Local energies of the spin-1 XXZ chain with single-ion anisotropy and a field along x

Each site n ∈ ℤ has a spin Sₙ of length 1 (ħ = 1), and

H = Σₙ [SˣₙSˣₙ₊₁ + SʸₙSʸₙ₊₁ − 0.5 SᶻₙSᶻₙ₊₁ + 2 (Sᶻₙ)² − 1.5 Sˣₙ].

Bound the ground-state energy per site, e, by Barta's inequality with Jastrow functions.

Bounds are rounded outwards (lower ones down, upper ones up), but values after ≈ are rounded to the nearest. Gaps come from the printed bounds.

No pattern of turns by π about z, repeating every one or two sites, makes all off-diagonal elements negative. So replace each by minus its size, which gives an energy e′ ≤ e. The gaps below include e − e′. The ground state is then nonnegative, so for any ψ > 0, e′ is an average of the local energy Hψ/ψ per site over configurations, and at least its minimum. For spins of length s and z component m, put ψ = φ Π √binomial(2s, s + m). A step from m to m ± 1 then contributes s ∓ m in place of a square root. In patterns, +, 0 and − are m = 1, 0 and −1.

For φ = 1 the local energy is 0 on the repeated pattern +, −2.5 on 0, −1.5 on +0, −1 on +−, −11/6 on +00 and −2 on +000, and a search of all patterns finds nothing lower than −2.5.

For φ = Πₙ u^((Sᶻₙ)²), lowering Sᶻₙ and raising Sᶻₙ₊₁ multiplies φ by u^(−2Sᶻₙ + 2Sᶻₙ₊₁ + 2); lowering Sᶻₙ, by u^(−2Sᶻₙ + 1) (with the values before the move).

pattern | local energy | at u = 6/7
+ | 1.5 − 1.5u⁻¹ | −0.2500
0 | −1.5u − u² | −2.0204
+0 | −0.75(u⁻¹ + u) | −1.5179
+− | 2.5 − 2u⁻² − 1.5u⁻¹ | −1.9722
+000 | −0.375u⁻¹ − 1.125u − 0.5u² | −1.7691

Each piece of the local energy depends on at most two consecutive spins, so a configuration is a path through overlapping words, and the lowest is a cycle. The table shows a few, including the lowest from a search of them all, the pattern 0, so e ≥ −99/49 ≈ −2.0204. In units of 1/1764, the pieces that depend on a word's last spin and on none later add up to −441 on ++, −4032 on +0, −3479 on +−, −1323 on 0+, −3564 on 00, −1323 on 0−, −3479 on −+, −4032 on −0, −441 on −−. With V equal to −468 on +, 0 on 0, −468 on −, adding V(word without its first spin) − V(word without its last) brings each to −3564 or more.

For φ = Πₙ u^((Sᶻₙ)²) v^(SᶻₙSᶻₙ₊₁), lowering Sᶻₙ and raising Sᶻₙ₊₁ multiplies φ by u^(−2Sᶻₙ + 2Sᶻₙ₊₁ + 2) v^(−Sᶻₙ₋₁ + Sᶻₙ − Sᶻₙ₊₁ + Sᶻₙ₊₂ − 1); lowering Sᶻₙ, by u^(−2Sᶻₙ + 1) v^(−Sᶻₙ₋₁ − Sᶻₙ₊₁).

pattern | local energy | at u = 10/13, v = 11/12
+ | 1.5 − 1.5u⁻¹v⁻² | −0.8207
0 | −1.5u − u²v⁻¹ | −1.7994
+0 | 1 − 0.75u⁻¹ − v − 0.375(uv⁻² + uv²) | −1.4773
+− | 2.5 − 2u⁻²v³ − 1.5u⁻¹v² | −1.7420
+0− | 5/6 − (2/3)u⁻²v − u⁻¹v − 0.5u | −1.7757
++−− | 2 − u⁻²v⁻¹ − 1.5u⁻¹ | −1.7936

With words of four spins, the search finds no cycle below the pattern 0, so e ≥ −3345/1859 ≈ −1.7994.

A matrix-product state of bond dimension 32 gives e ≤ −0.658. Each row below optimizes one factor for every product of z components of its type and of even degree. The factors printed above were simplified, so a row of the same type can do better. A gap is the distance to −0.658 as a fraction of that bound's depth below the infinite-temperature energy of 4/3.

products | factors | e ≥ | gap | some lowest patterns | time
one site | 1 | −2.008 | 68% | 0, +− | 0.01 s
pairs, distance ≤ 1 | 2 | −1.794 | 57% | 0, +−, ++−− | 0.01 s
pairs, distance ≤ 2 | 3 | −1.754 | 55% | 0, +−, ++−− | 0.01 s
pairs, distance ≤ 3 | 4 | −1.736 | 54% | 0, +−, +++−−− | 0.04 s
pairs, distance ≤ 4 | 5 | −1.730 | 54% | 0, +−, ++−− | 0.5 s
degree ≤ 4, distance ≤ 2 | 8 | −1.697 | 52% | 0, +−, +00− | 0.03 s
degree ≤ 4, distance ≤ 3 | 17 | −1.680 | 51% | 0, +−+−0, +−000 | 0.2 s

So local energies and that state give −1.680 ≤ e ≤ −0.658. The lower bound comes from the optimized factors of the row “degree ≤ 4, distance ≤ 3”, by a separate certificate that is not printed. For comparison, locally translation-invariant density matrices on four spins give e ≥ −0.683 (0.1 s), a gap of 0.025, which is 41 times narrower than the 1.022 of local energies. Altogether, with those density matrices, −0.683 ≤ e ≤ −0.658.